Closed-form bounds for a C₁₃H₁₃ non-Kekulé triradical with one hexagon in the Hubbard model

The molecule is C₁₃H₁₃, with the SMILES [CH2]C(=C)c1ccc(C([CH2])=C)c([CH2])c1. Its 13 carbons, numbered in that order, have one π orbital each, and the 13 bonds are 1–2–3, 4–5–6–7–8–9, 11–12, 2–4, 4–13, 7–11, 8–10 and 11–13. The Hamiltonian is H = −t Σ hᵢⱼ + U Σ nᵢ↑nᵢ↓, where hᵢⱼ = Σσ (c†ᵢσ cⱼσ + h.c.) hops along a bond. Here t = 1 and U = 1, so energies are in units of t.

We bracket E₀, the lowest energy of this finite lattice model with 13 π electrons, from the bond graph and its spectrum. Working figures are rounded, while bounds come from interval arithmetic.

Bounds are rounded outwards (lower ones down, upper ones up), and working figures to the nearest. Gaps and percentages come from the printed bounds, and a percentage after “at least” is rounded down.

The graph is bipartite, with the seven atoms 2, 5, 7, 9, 10, 12 and 13 on one sublattice and six on the other, so by Lieb's theorem the ground state has spin 1/2. Its adjacency matrix A has three zero eigenvalues, and the others are ±x, where y = x² solves y⁵ − 13y⁴ + 60y³ − 121y² + 105y − 30 = 0. So x = 2.3344, 1.9021, 1.4142, 1.1756 and 0.7420. Dropping the repulsion gives E₀ ≥ −2Σx ≥ −15.137.

Langer and Mattis's bound splits H − 3.25 by spin, into two copies of Tσ + 0.25Σsᵢ(nᵢσ − ½), where Tσ is one spin's hopping and sᵢ = 2nᵢ,−σ − 1 = ±1 is conserved. With s the diagonal matrix of those signs, each is at least −½tr√(A² + 0.0625 − 0.25(As + sA)). Changing sign on one sublattice reverses only the last term, so by concavity it can be dropped:
E₀ ≥ 3.25 − tr√(A² + 0.0625) ≈ 3.25 − 2(2.3477 + 1.9185 + 1.4361 + 1.2019 + 0.7830) − 3×0.25 = −12.8744, and the certified bound is E₀ ≥ −12.875.

Counting closed walks avoids the eigenvalues. From tr A² = 26, Jensen's inequality gives E₀ ≥ 3.25 − 13√(2 + 0.0625) ≥ −15.420. The graph has 13 bonds, 18 two-bond paths, 21 three-bond paths, five three-armed stars and one 6-cycle, so tr A⁴ = 2×13 + 4×18 = 98 and tr A⁶ = 2×13 + 12×18 + 6×21 + 12×5 + 12×1 = 440. The Gauss rule with these moments of y = x² has nodes at the roots of 299y² − 1586y + 918, 0.6612 and 4.6431, with weights 8.6292 and 4.3708. It can only overestimate √(y + 0.0625), whose fourth derivative is negative, so E₀ ≥ −13.573, which recovers 73% of the 2.545 that Jensen lost.

For upper bounds, let the two spins fill the negative levels of −A with opposite staggered potentials ±Δ. At Δ = 0.2, with ω = √(x² + Δ²), each eigenvalue ±x contributes −x²/ω to the hopping energy and Δ/ω to the total staggered moment.

x | eigenvalues | ω | x²/ω | Δ/ω
2.3344 | 2 | 2.3430 | 2.3258 | 0.0854
1.9021 | 2 | 1.9126 | 1.8917 | 0.1046
1.4142 | 2 | 1.4283 | 1.4002 | 0.1400
1.1756 | 2 | 1.1925 | 1.1589 | 0.1677
0.7420 | 2 | 0.7685 | 0.7164 | 0.2602
0.0000 | 3 | 0.2000 | 0.0000 | 1.0000

The hopping energy is −14.9860, and the moment per atom is m = 0.34737. Each atom's double occupancy is (1 − mᵢ²)/4, and uneven moments only lower the total, so this spin-density wave's repulsion is at most 3.25(1 − m²) ≈ 2.8578, and E₀ ≤ −12.128. A self-consistent unrestricted determinant reaches −12.292, with |n↑ − n↓| = 0.64 (12), 0.60 (9, 10), 0.57 (1, 3), 0.18 (13), 0.17 (7), 0.16 (5), 0.11 (2, 8), 0.07 (11) and 0.06 (4, 6) on the atoms in brackets.

A product of singlets puts the six-electron ground state on the hexagon {4, 5, 6, 7, 11, 13} (at most −6.6011) and the two-electron one on 2–3 and 8–10 (0.5 − √4.25 = −1.5616 each), and leaves one electron on each of atoms 1, 9 and 12. The other five bonds average to zero, so E₀ ≤ −9.724.

With the unrestricted determinant, −12.875 ≤ E₀ ≤ −12.292, a gap of 4.7% of that state's binding energy from separate atoms. A matrix-product state of bond dimension 200 reaches −12.468, so at least 30% of that gap is on the upper side. The ground state is also a trial state at any other U′, with energy E₀ + (U′ − 1)D, where D = Σ⟨nᵢ↑nᵢ↓⟩. Langer and Mattis's bound is −15.137 at U′ = 0 and −10.283 at U′ = 2.5, so (−10.283 + 12.468)/1.5 ≤ D ≤ (−12.468 + 15.137)/1. The mean double occupancy D/13 therefore lies between 0.112 and 0.206.